Three different atoms in a one-dimensional trap

Atoms A, B and C of masses 1, 1 and 4 move on a continuous line, each in a harmonic trap with ħ = ω = 1. Pairs repel by gδ(x − x′), with g(AB) = 5, g(AC) = 2 and g(BC) = 1. E is the second level of even parity of the internal motion, without the centre of mass's ½.

Bounds are rounded outwards (lower ones down, upper ones up). Gaps come from the printed numbers.

In mass-scaled coordinates this is a plane oscillator, where a pair of reduced mass μ makes a δ line of strength γ = g√μ: 5√(1/2) = 3.5355 for AB, 2√(4/5) = 1.7889 for AC and 1√(4/5) = 0.89443 for BC. Each ordering fills a wedge of angle φ, with cos²φ = (1/2) × (4/5)/1² = 2/5 (50.768°) for BAC, cos²φ = (1/2) × (4/5)/1² = 2/5 (50.768°) for ABC and cos²φ = (4/5) × (4/5)/4² = 1/25 (78.463°) for ACB. Free levels are 1, 3, 3, 3, 5, 5, 5, 5, …, and hard cores on all three pairs give 1 + 180°/50.768° in BAC, so 3 ≤ E ≤ 4.546.

In the free states with (2, 0), (1, 1) and (0, 2) quanta along and across AB, √π V = 3.5355 × [[1, 0, 0], [0, 0, 0], [0, 0, 1/2]] + 1.7889 × [[17/50, 0.0693, 9/25], [0.0693, 18/25, 0.2771], [9/25, 0.2771, 11/25]] + 0.89443 × [[17/50, −0.0693, 9/25], [−0.0693, 18/25, −0.2771], [9/25, −0.2771, 11/25]] ≈ [[4.448, 0.062, 0.966], [0.062, 1.932, 0.248], [0.966, 0.248, 2.948]], with eigenvalues 1.861, 2.537 and 4.930, so first order estimates 3 + 1.861/√π = 4.050.

Weinstein weakens each line by letting it act on only n Hermite modes. With G their free resolvent, each negative eigenvalue of 1/γ + G(ε) is a level lifted above ε. Take ε = 3.14 and the mode exp(−x²/2), which leaves 2.64 for the motion across. On one line G = Γ(−1.07)/2Γ(−0.57) = −1.9308149. Between lines √π G = Σⱼ C(2j, j) 4⁻ʲ cos²ʲφ/(2j + 1 − ε):
AB and AC: −1/2.14 − (1/5)/0.14 + (3/50)/1.86 + (1/50)/3.86 + (7/1000)/5.86 + …, so the whole series gives G = −1.0475703
AB and BC: −1/2.14 − (1/5)/0.14 + (3/50)/1.86 + (1/50)/3.86 + (7/1000)/5.86 + …, so G = −1.0475703
AC and BC: −1/2.14 − (1/50)/0.14 + (3/5000)/1.86 + 2.00×10⁻⁵/3.86 + 7.00×10⁻⁷/5.86 + …, so G = −0.3440535.
On AB, AC and BC, 1/γ + G = [[0.2828427 − 1.9308149, −1.0475703, −1.0475703], [−1.0475703, 0.5590170 − 1.9308149, −0.3440535], [−1.0475703, −0.3440535, 1.1180340 − 1.9308149]], with eigenvalues −3.04, −0.789 and −5.5×10⁻⁵. Of four free levels under 3.14, one can stay, so E ≥ 3.14. At 3.19, [[−1.107, −0.829, −0.829], [−0.829, −0.831, −0.317], [−0.829, −0.317, −0.272]] lifts two of four, too few.

Rayleigh–Ritz with polynomials in each wedge's polar coordinates gives upper bounds. Gaps are relative to the shift from 3, about 0.683.
n | trial functions | lower | upper | gap | time
1 | hard cores | 3.14 | 4.55 | 206% | 0.10 s
2 | 19 | 3.681 | 3.724 | 6.3% | 0.13 s
4 | 61 | 3.68265 | 3.68281 | 0.023% | 0.17 s
8 | 127 | 3.682747 | 3.682783 | 0.0053% | 0.20 s
16 | 271 | 3.682771 | 3.682783 | 0.0018% | 0.46 s
32 | 433 | 3.6827789 | 3.6827827 | 0.00056% | 1.0 s
So 3.6827789 ≤ E ≤ 3.6827827. Eight modes give 3.035 without AB (whose trial ⟨V⟩ is 0.126), 3.304 without AC (whose trial ⟨V⟩ is 0.077) and 3.479 without BC (whose trial ⟨V⟩ is 0.152).

The same methods enclose the other low levels of this symmetry.
level | free | bounds (lower at n = 8) | all cores hard
lowest | 1 | [2.4294, 2.4307] | 1 + 180°/78.463° ≈ 3.294 in ACB
third | 3 | [3.77723, 3.77734] | 1 + 180°/50.768° ≈ 4.546 in ABC
fourth | 3 | [4.3156, 4.3190] | 3 + 180°/78.463° ≈ 5.294 in ACB
fifth | 5 | [5.110315, 5.110316] | 1 + 360°/78.463° ≈ 5.588 in ACB
sixth | 5 | [5.63218, 5.63231] | 3 + 180°/50.768° ≈ 6.546 in BAC

Scaling all couplings:
g(AB), g(AC), g(BC) | lower at n = 16 | upper
0.5, 0.2, 0.1 | 3.1023112 | 3.1023116
2.5, 1, 0.5 | 3.4398316 | 3.4398320
10, 4, 2 | 3.930341 | 3.930364
50, 20, 10 | 4.3729972 | 4.3729989